TM gap above band 1 of a centred rectangular photonic crystal of round rods, with plane group c2mm

Light in the plane of an infinite crystal obeys −∇²E = (2πν)² εE, for the field perpendicular to the plane, where ν is 1 over the vacuum wavelength. The cell is spanned by perpendicular vectors of lengths 1 and 1.5, with the extra translation (1/2, 1/2). With centres in fractional coordinates, ε = 9 in a disc of radius 0.17 centred at (0, 0); and ε = 1 elsewhere. Bound max ν₁(k) and min ν₂(k) over the Brillouin zone.

Bounds, including that on |k|, are rounded outwards (lower ones down, upper ones up). So are the percentages that bound gap/midgap, which come from the printed bounds on ν.

Wave vectors are listed in the reciprocal basis, so exp(2πi G·r) is periodic for integers G = (h, j) with h + j even, and |G|² = h² + (4/9)j². The discs fill f = 2×π×0.17²/1.5 ≈ 0.12106 of the cell. So ε has mean 1.968 and Fourier coefficients 8 × f F S, where F = 2J₁(x)/x at x = 2π|G| × radius, and S is the mean of exp(−2πi G·r) over the centres. These are the first few, with each entry calculated from unrounded values:

G | G² | x | F | S | coefficient
(1, 1) | 13/9 | 1.28 | 0.808 | 1 | 0.782
(0, 2) | 16/9 | 1.42 | 0.767 | 1 | 0.743
(2, 0) | 4 | 2.14 | 0.528 | 1 | 0.512
(1, 3) | 5 | 2.39 | 0.438 | 1 | 0.424
(2, 2) | 52/9 | 2.57 | 0.374 | 1 | 0.362
(0, 4) | 64/9 | 2.85 | 0.276 | 1 | 0.268
(3, 1) | 85/9 | 3.28 | 0.139 | 1 | 0.134

Write [g] for a function's matrix in the kept plane waves. Ritz's method, with [ε], gives upper bounds. By Cauchy–Schwarz, multiplication by a positive g is at least the operator that is [1/g]⁻¹ on those waves and 0 on the rest. Apply that to g = c − ε, with a constant c > 9. The omitted waves then decouple and see ε = c. So replacing [ε] by c − [1/g]⁻¹ gives lower bounds, so long as each omitted wave has |k + G|² ≥ cν².

For example, at k = (1/2, 1/2) keep the two waves with |k + G|² = 13/36, the next having 1.25. The better standing wave puts 0.1211 + 0.0978 of its square in the discs, so its Ritz value is ν² ≈ (13/36)/(0.2189×9 + 0.7811×1), and ν₁ ≤ 0.363. For ν = 0.292, c ≈ 14.66, and the replacement's larger eigenvalue is c − 1/(0.2189×0.17668 + 0.7811×0.073206) ≈ 4.228, at most |k|²/ν² ≈ 4.235. So ν₁ ≥ 0.292 there.

Symmetry and time reversal leave 1/4 of the zone, a quadrilateral with corners Γ = (0, 0), (0, 1), (13/18, 0) and (5/18, 1). There |k| ≤ 0.7223, so c = (least omitted |G| − 0.7223)²/0.72², rounded down, serves up to ν = 0.72. Where a coarse search puts the edges:

waves | next G² | c | ν₁ at (5/24, 1) | ν₂ at (1/2, 1/2) | time
17 | 64/9 | 7.29 | ≤ 0.358, no lower bound | ≤ 0.537, no lower bound | 4 ms
43 | 20 | 27.1 | [0.3506, 0.3558] | [0.5241, 0.5306] | 9 ms
133 | 541/9 | 95.3 | [0.35479, 0.35550] | [0.52905, 0.52991] | 39 ms
347 | 149 | 254 | [0.35530, 0.35546] | [0.52961, 0.52982] | 0.3 s

With 347 waves, the symmetry points and corners have:

k | vacuum ν² | ν₁ | ν₂
Γ | 0, 13/9 (×4) | [0.000, 0.001] | [0.678, 0.679]
(1/2, 1/2) | 13/36 (×2) | [0.328, 0.329] | [0.529, 0.530]
(0, 1) | 4/9 (×2) | [0.351, 0.352] | [0.568, 0.569]
(13/18, 0) | 0.52 (×3) | [0.355, 0.356] | [0.606, 0.607]

The quadratic form is convex in k. So on a triangle, the top Ritz value in the centre's lowest state is greatest at a corner, and bounds ν₁ from above. Five triangles give ν₁ ≤ 0.4326:

corners | its ν there
Γ, (0, 1), (5/18, 1) | 0.1677, 0.4033, 0.4326
Γ, (13/36, 0), (1/2, 1/2) | 0.0673, 0.2448, 0.3990
Γ, (1/2, 1/2), (5/36, 1/2) | 0.0670, 0.3991, 0.2450
(5/36, 1/2), (1/2, 1/2), (5/18, 1) | 0.2873, 0.3453, 0.3935
(13/36, 0), (13/18, 0), (1/2, 1/2) | 0.2861, 0.3922, 0.3459

For ν₂, take the lower-bound form, replace it by its tangent in k at the centre, and add a large penalty, of rank one, on its own lowest state there. The least eigenvalue is then at most ν₂², and concave in k, so it's least at a corner. Five triangles give ν₂ ≥ 0.4650:

corners | its ν there
Γ, (0, 1), (5/18, 1) | 0.5300, 0.5084, 0.5255
Γ, (1/4, 1/4), (5/36, 1/2) | 0.6567, 0.5958, 0.5887
Γ, (13/18, 0), (1/2, 1/2) | 0.5566, 0.5173, 0.4650
(5/36, 1/2), (1/2, 1/2), (5/18, 1) | 0.5616, 0.4870, 0.5619
(1/4, 1/4), (1/2, 1/2), (5/36, 1/2) | 0.5929, 0.4727, 0.5883

Now bisect the worst cell repeatedly, each half keeping its parent's bound if that is better.

triangles | max ν₁ ≤ | min ν₂ ≥ | gap/midgap ≥ | time
2 + 2 | 0.4503 | 0.4486 | not proved | 0.2 s
5 + 5 | 0.4326 | 0.4650 | 7.2% | 0.5 s
20 + 20 | 0.3715 | 0.5183 | 32.9% | 2.2 s
80 + 80 | 0.3559 | 0.5296 | 39.2% | 9.2 s
240 + 80 | 0.3558 | 0.5296 | 39.2% | 14 s

So 0.3558 < ν < 0.5296 has no TM mode. Conversely ν₁ ≥ 0.3555 at (15/64, 1) and ν₂ ≤ 0.52982 at (1/2, 1/2), which encloses both edges and limits the ratio to 39.4%. Before rounding, the cutoff's uncertainty in those two levels makes up 95% of the enclosures' combined width. Those two Ritz states hold 89% and 34% of their electric energy where ε = 9.

TE modes fill this gap: band 1 runs from 0 at Γ to above 0.611 at (13/18, 0).

With 149 waves and other sizes:

radius | max ν₁ | min ν₂
0.14 | [0.393, 0.397] | [0.565, 0.567]
0.16 | [0.366, 0.369] | [0.542, 0.544]
0.18 | [0.343, 0.346] | [0.513, 0.516]
0.2 | [0.325, 0.328] | [0.482, 0.485]

Raising ε anywhere lowers every frequency, so 0.397 < ν < 0.482 stays free of TM modes even if each radius errs independently by up to 0.03.